Closed-walk bounds for the Γ-matrix Kitaev model on a five-coordinated tetragonal net, K = (3, 2, 1)

Spins 3/2, each with five anticommuting Hermitian matrices Γ that square to 1, sit on an infinite five-coordinated tetragonal net. Its 3D cell has eight sites (A1 to A8), and A3(0,0,−1) is A3 shifted by (0,0,−1) cells. Each cell's 20 bonds form three symmetry classes:
class 1, K₁ = 3: A1–A6, A2–A8, A3–A4, A5–A7 (making dimers)
class 2, K₂ = 2: A1–A3, A1–A3(0,0,−1), A2–A5, A2–A5(0,0,−1), A4–A6, A4–A6(0,0,1), A7–A8, A7–A8(0,0,1) (making chains)
class 3, K₃ = 1: A1–A2, A1–A2(0,−1,0), A3–A7(0,−1,0), A3–A7(−1,−1,0), A4–A5, A4–A5(−1,0,0), A6–A8(−1,0,0), A6–A8(−1,−1,0) (making chains)
A site uses a different Γ for each of its bonds in H = Σ K ΓᵢΓⱼ. Bound the ground-state energy per site, e, without assuming a flux sector.

Bounds are rounded outwards (lower ones down, upper ones up), and any percentage after “over” down. Gaps come from the printed bounds.

Kitaev's mapping turns H into free Majorana fermions with conserved bond signs uᵢⱼ = −uⱼᵢ = ±1. For the best signs, e = −⟨|ε|⟩/2, averaged over the eigenvalues ε of Mᵢⱼ = iKuᵢⱼ. Row sums show |ε| ≤ 9. The moments μₙ = ⟨εⁿ⟩ count closed walks, and odd loops cancel against their reverses. Let w₁, w₂, w₃, w₄ be the mean product of iu around these loops, from −1 (π flux) to 1:
w₁: A1–A3–A4–A6, four squares a cell
w₂: A1–A3–A4–A6–A4(0,0,−1)–A3(0,0,−1), four hexagons a cell
w₃: A1–A2–A5–A2(0,0,1)–A1(0,0,1)–A3, eight hexagons a cell
w₄: A1–A2–A1(0,1,0)–A6(0,1,0)–A8(−1,0,0)–A6, four hexagons a cell
With ΣK² = 19 at A1,
  μ₂ = 19
  μ₄ = 607 + 144w₁
  μ₆ = 22903 + 10800w₁ + 864w₂ + 192w₃ + 54w₄
  μ₈ = 945919 + 650592w₁ + 102528w₂ + 24576w₃ + 6624w₄ + 25504v
where −1 ≤ v ≤ 1 averages the 168 further loops a cell that 8 steps can trace.

Cauchy–Schwarz gives e ≥ −√μ₂/2 ≥ −2.1795. An even polynomial that touches t = |ε| from above at 3 and 6 uses more:
  32076 + 6075t² − 108t⁴ + t⁶ − 26244t = (t − 3)²(t − 6)²(99 + 18t + t²) ≥ 0.
Averaging gives 26244⟨|ε|⟩ ≤ 104848 − 4752w₁ + 864w₂ + 192w₃ + 54w₄, which is at most 110710, at w₁ = −1, w₂ = 1, w₃ = 1 and w₄ = 1. So e ≥ −55355/26244 > −2.1093.

For a trial sector, take u = 1 along each bond as listed, but −1 on A5–A7, A1–A3, A2–A5(0,0,−1), A4–A6 and A7–A8, repeated in every cell. Then w₁ = −1, w₂ = 1, w₃ = 1 and w₄ = 1, and this sector has μ₄ = 463 and μ₆ = 13213. Hölder's inequality gives e ≤ −√(μ₂³/μ₄)/2 ≤ −1.9244, and polynomials under |ε| of degree 8 and 32 give −2.0607 and −2.0959. An uncertified band sum is −2.0962.

Any even polynomial above |ε| on [0, 9] bounds e from below once every loop is given its worst flux. A linear program picks one of each degree, and Sturm's theorem checks it. The last two columns describe the uncertified optimum, and like the gap they use the loop relations.
degree | loop types | e ≥ | with loop relations | relative gap to −2.0959 | touches at t | w₁, w₂, w₃, w₄
2 | 0 | −2.1795 | −2.1795 | 4.0% | 4.4 | –
4 | 1 | −2.1455 | −2.1455 | 2.4% | 4.2, 9.0 | −1
6 | 4 | −2.1062 | −2.1062 | 0.49% | 3.3, 5.7 | −1, 1, 1, 1
8 | 20 | −2.1062 | −2.1037 | 0.37% | 3.2, 5.5, 9.0 | −1, 1, 1, 1
10 | 110 | −2.1062 | −2.0987 | 0.13% | 2.8, 4.6, 6.2 | −1, 1, 1, 1
The 1276 loop relations at degree 10 are among the linear inequalities that follow when two loops' signs fix that of a third.

The best lower bound is the table's entry for degree 10 with loop relations, from a separate polynomial that isn't printed. So −2.0987 ≤ e ≤ −2.0959. At degree 10 with the loop relations, w₁ ≥ −0.96 would force e ≥ −2.0948, so over 98% of those squares have π flux; and w₂ ≤ 0.95 would force e ≥ −2.0955, so over 97% of those hexagons have zero flux; and w₃ ≤ −0.49 would force e ≥ −2.0958, so over 25% of those hexagons have zero flux. The 0.0028 between the bounds is too wide for this energy argument to fix the sign of w₃. Only w₁, w₂ and w₃ were tested in this way.